Moments of a positive wave function for a sextic potential in two dimensions

(a) A particle in two dimensions has H = −∇² + V with V = r⁶ + 2r⁴ − 10r² (ħ²/2m = 1). E₀ is its lowest energy. Enclose E₀ by the method of Handy and Bessis, with no trial state.
(b) E₀ is its lowest energy with angular momentum ℓ = 2. The rest is as in (a).
(c) E₀ is its lowest energy with angular momentum ℓ = 3. The rest is as in (a).

Bounds are rounded outwards (lower ones down, upper ones up). Gaps and percentages come from the rounded numbers as printed.

(a) The ground state has no node, so work among radial states. Here ∇²ψ = ψ″ + ψ′/r, with weight r.

The lowest eigenfunction ψ is positive, so μₙ = (r²ⁿ e^(−r⁴/4 − r²/2), ψ) are moments of a positive measure; set μ₀ = 1. Moving H onto the test function gives Eμₙ = (H(r²ⁿ e^(−r⁴/4 − r²/2)), ψ), which fixes each next moment.

Eμ₀ = 2μ₀ − 7μ₁ gives μ₁ = (2 − E)/7. Now μ₁ ≥ 0, that is E ≤ 2.

Eμ₁ = −4μ₀ + 6μ₁ − 3μ₂ gives μ₂ = (E² − 8E − 16)/21. By Cauchy–Schwarz, μ₀μ₂ − μ₁² ≥ 0, that is E² − 11E − 31 ≥ 0. Its real zeros are near −2.3262 and 13.3. It is negative on [−2.32, 2], so E₀ < −2.32.

Eμ₂ = −16μ₁ + 10μ₂ + μ₃ gives μ₃ = (E³ − 18E² + 16E + 256)/21. By Cauchy–Schwarz, μ₁μ₃ − μ₂² ≥ 0, that is −E⁴ + 19E³ − 47E² − 232E + 320 ≥ 0. Its real zeros are near −2.99851, 1.22, 5.89 and 14.9. It is negative for E ≤ −2.999, so E₀ > −2.999.

Eμ₃ = −36μ₂ + 14μ₃ + 5μ₄ gives μ₄ = (E⁴ − 32E³ + 304E² − 256E − 4160)/105. By Cauchy–Schwarz, μ₂μ₄ − μ₃² ≥ 0, that is −E⁶ + 35E⁵ − 309E⁴ − 464E³ + 9456E² − 896E − 65280 ≥ 0. Its real zeros are near −4.01, −2.964092, 3.63, 5.75, 14.7 and 17.9. It is negative on [−2.964, −2.32], so E₀ < −2.964.

So −2.999 ≤ E₀ ≤ −2.964, a gap of 0.78% of the zero-point energy (4.46). Numerically (uncertified) E₀ ≈ −2.9698. On the same scale the lower bound misses it by 0.65%, and the upper bounds 2.000, −2.320 and −2.964 by 111%, 15% and 0.13%.

(b) Writing ψ = r²e^(2iθ)f(r) makes f a radial function in 6 dimensions, with ∇²f = f″ + 5f′/r and weight r⁵.

The lowest eigenfunction f is positive, so μₙ = (r²ⁿ e^(−r⁴/4 − r²/2), f) are moments of a positive measure; set μ₀ = 1. Moving H onto the test function gives Eμₙ = (H(r²ⁿ e^(−r⁴/4 − r²/2)), f), which fixes each next moment.

Eμ₀ = 6μ₀ − 3μ₁ gives μ₁ = (6 − E)/3. Now μ₁ ≥ 0, that is E ≤ 6.

Eμ₁ = −12μ₀ + 10μ₁ + μ₂ gives μ₂ = (−E² + 16E − 24)/3. By Cauchy–Schwarz, μ₀μ₂ − μ₁² ≥ 0, that is −E² + 15E − 27 ≥ 0. Its real zeros are near 2.09167 and 12.9. It is negative for E ≤ 2.091, so E₀ > 2.091.

Eμ₂ = −32μ₁ + 14μ₂ + 5μ₃ gives μ₃ = (−E³ + 30E² − 280E + 528)/15. By Cauchy–Schwarz, μ₁μ₃ − μ₂² ≥ 0, that is −E⁴ + 31E³ − 265E² + 408E + 72 ≥ 0. Its real zeros are near −0.160, 2.18183, 12.7 and 16.3. It is negative on [2.182, 6], so E₀ < 2.182.

Eμ₃ = −60μ₂ + 18μ₃ + 9μ₄ gives μ₄ = (−E⁴ + 48E³ − 1120E² + 10368E − 16704)/135. By Cauchy–Schwarz, μ₂μ₄ − μ₃² ≥ 0, that is −E⁶ + 55E⁵ − 895E⁴ + 3376E³ + 14160E² + 20160E − 126144 ≥ 0. Its real zeros are near 2.154996, 12.8, 16.6 and 28.1. It is negative on [2.091, 2.1549], so E₀ > 2.1549.

So 2.1549 ≤ E₀ ≤ 2.1820, a gap of 0.28% of the height above the bottom of the well (9.59). Numerically (uncertified) E₀ ≈ 2.16258. On the same scale the lower bounds 2.0910 and 2.1549 miss it by 0.75% and 0.080%, and the upper bounds 6.0000 and 2.1820 by 40% and 0.20%.

(c) Writing ψ = r³e^(3iθ)f(r) makes f a radial function in 8 dimensions, with ∇²f = f″ + 7f′/r and weight r⁷.

Eμ₀ = 8μ₀ − μ₁ gives μ₁ = 8 − E. Now μ₁ ≥ 0, that is E ≤ 8.

Eμ₁ = −16μ₀ + 12μ₁ + 3μ₂ gives μ₂ = (−E² + 20E − 80)/3. By Cauchy–Schwarz, μ₀μ₂ − μ₁² ≥ 0, that is −E² + 17E − 68 ≥ 0. Its real zeros are near 6.43845 and 10.6. It is negative for E ≤ 6.438, so E₀ > 6.438.

Eμ₂ = −40μ₁ + 16μ₂ + 7μ₃ gives μ₃ = (−E³ + 36E² − 520E + 2240)/21. By Cauchy–Schwarz, μ₁μ₃ − μ₂² ≥ 0, that is −E⁴ + 37E³ − 374E² + 800E + 2240 ≥ 0. Its real zeros are near −1.53, 6.53113, 10.3 and 21.7. It is negative on [6.532, 8], so E₀ < 6.532.

Eμ₃ = −72μ₂ + 20μ₃ + 11μ₄ gives μ₄ = (−E⁴ + 56E³ − 1744E² + 22720E − 85120)/231. By Cauchy–Schwarz, μ₂μ₄ − μ₃² ≥ 0, that is −E⁶ + 65E⁵ − 1272E⁴ + 6640E³ + 1200E² + 246400E − 1881600 ≥ 0. Its real zeros are near 6.48904, 10.6, 23.3 and 31.7. It is negative on [6.438, 6.489], so E₀ > 6.489.

So 6.489 ≤ E₀ ≤ 6.532, a gap of 0.31% of the height above the bottom of the well (13.9). Numerically (uncertified) E₀ ≈ 6.5033. On the same scale the lower bounds 6.438 and 6.489 miss it by 0.47% and 0.10%, and the upper bounds 8.000 and 6.532 by 11% and 0.21%.